Lowest level of a nonomino with repulsive, free and hard walls

· A B · ·
· C D · ·
E F G H I

In the union of these 9 unit squares, a particle has the energy ∫|∇ψ|² + ∮αψ², so that ∂ψ/∂n + αψ = 0 on the boundary. Here α = ∞ (hard, ψ = 0) along the left of AC; α = 0 (free, or Neumann) along the top of AB; and α = 5 on every other wall. Bound the lowest eigenvalue λ, in the continuum. Also bound s = ∫ψ² over the walls with α = 5, for the normalized ground state.

Bounds are rounded outwards (lower ones down, upper ones up). Gaps and the bounds on s come from the printed numbers.

Along a straight run of squares, the energy per unit probability is at least the lowest level of an interval with the same length and end coefficients.

direction | runs | length | α at the ends | level ≥
along x | AB, CD | 2 | 5, ∞ | 2.048
along x | EFGHI | 5 | 5, 5 | 0.338
along y | ACF, BDG | 3 | 0, 5 | 0.241
along y | E, H, I | 1 | 5, 5 | 5.218

No square's two runs are cheaper than F's, so slicing gives λ ≥ 0.579.

From above, try a piecewise bilinear ψ with these corner values:

 ·  0 20  5  ·  ·
 ·  0 18  5  ·  ·
 0  0 12  3  0  0
 0  1  2  1  0  0

Summed over A to I, ∫|∇ψ|² = (2176 + 1186 + 1440 + 838 + 4 + 496 + 430 + 34 + 0)/6 = 3302/3 and ∫ψ² = (4336 + 5776 + 2736 + 3664 + 4 + 724 + 928 + 52 + 0)/36 = 4555/9. The integral of ψ² is 149/3 where α = 5. So λ ≤ 12141/4555 ≤ 2.666.

Hersch's method gives each shared edge its own number p, and adds p∫ψ² over that edge to the energy on one side and −p∫ψ² on the other, which changes nothing in total. Each square then separates into intervals with these Robin coefficients at their ends (α at walls), and λ is at least the lowest square's level. The table gives each interval's two coefficients and its ground state, with rounded constants and coordinates measured within the square, and adds up the exact levels, each rounded down.

square | x ends: ground state | y ends: ground state | level ≥
A | (∞, −0.2): sin(1.43x) | (0.14, 0): cos(0.366(1−y)) | 2.050 + 0.133 = 2.183
B | (0.2, 5): sin(1.43(1−x) + 0.28) | (0.15, 0): cos(0.378(1−y)) | 2.047 + 0.142 = 2.189
C | (∞, −0.17): sin(1.45x) | (0.25, −0.14): cos(0.269y − 0.75) | 2.115 + 0.072 = 2.187
D | (0.17, 5): sin(1.41(1−x) + 0.28) | (0.41, −0.15): cos(0.427y − 0.76) | 2.001 + 0.182 = 2.183
E | (5, −1.79): sinh(1.74x + 0.36) | (5, 5): sin(2.28y + 0.43) | −3.018 + 5.218 = 2.200
F | (1.79, −0.12): sin(0.956x + 0.49) | (5, −0.25): sin(1.13y + 0.22) | 0.913 + 1.278 = 2.191
G | (0.12, 1.74): sin(1.11(1−x) + 0.57) | (5, −0.41): sin(0.981y + 0.19) | 1.233 + 0.962 = 2.195
H | (−1.74, 1.79): sinh(1.74(1−x) + 2.1) | (5, 5): sin(2.28y + 0.43) | −3.023 + 5.218 = 2.195
I | (−1.79, 5): sinh(1.74(1−x) + 0.36) | (5, 5): sin(2.28y + 0.43) | −3.018 + 5.218 = 2.200

Hence λ ≥ 2.183, set by A and D. Subdividing tightens this. Each row below uses the optimal p on its grid for the lower bound, and Rayleigh–Ritz with piecewise biquadratic functions for the upper one. Graded parts grow as 1:3:5:… from both ends.

parts per side | numbers p | functions | lower | upper | gap/upper | time
1 | 10 | 48 | 2.188 | 2.243 | 2.5% | 8 ms
2 equal | 56 | 168 | 2.203 | 2.229 | 1.2% | 20 ms
4 graded | 256 | 624 | 2.2145 | 2.2243 | 0.44% | 30 ms
8 graded | 1088 | 2400 | 2.2190 | 2.2228 | 0.17% | 0.1 s
16 graded | 4480 | 9408 | 2.2208 | 2.2223 | 0.067% | 0.6 s

If α = 5 is changed to β, the old ground state shows that the new level is at most 2.2223 + (β − 5)s.

β | lower | upper | hence
2.5 | 1.8943 | 1.8972 | s ≤ 0.132
4.5 | 2.1778 | 2.1801 | s ≤ 0.0890
5.5 | 2.2563 | 2.2585 | s ≥ 0.0680
7.5 | 2.3589 | 2.3608 | s ≥ 0.0546

The best biquadratic trial state has s = 0.0779, with 78.1% along the right of BD, 17.3% along the bottom of EFGHI, 3.6% along the top of HI, 0.9% along the top of E and 0.1% along the other two.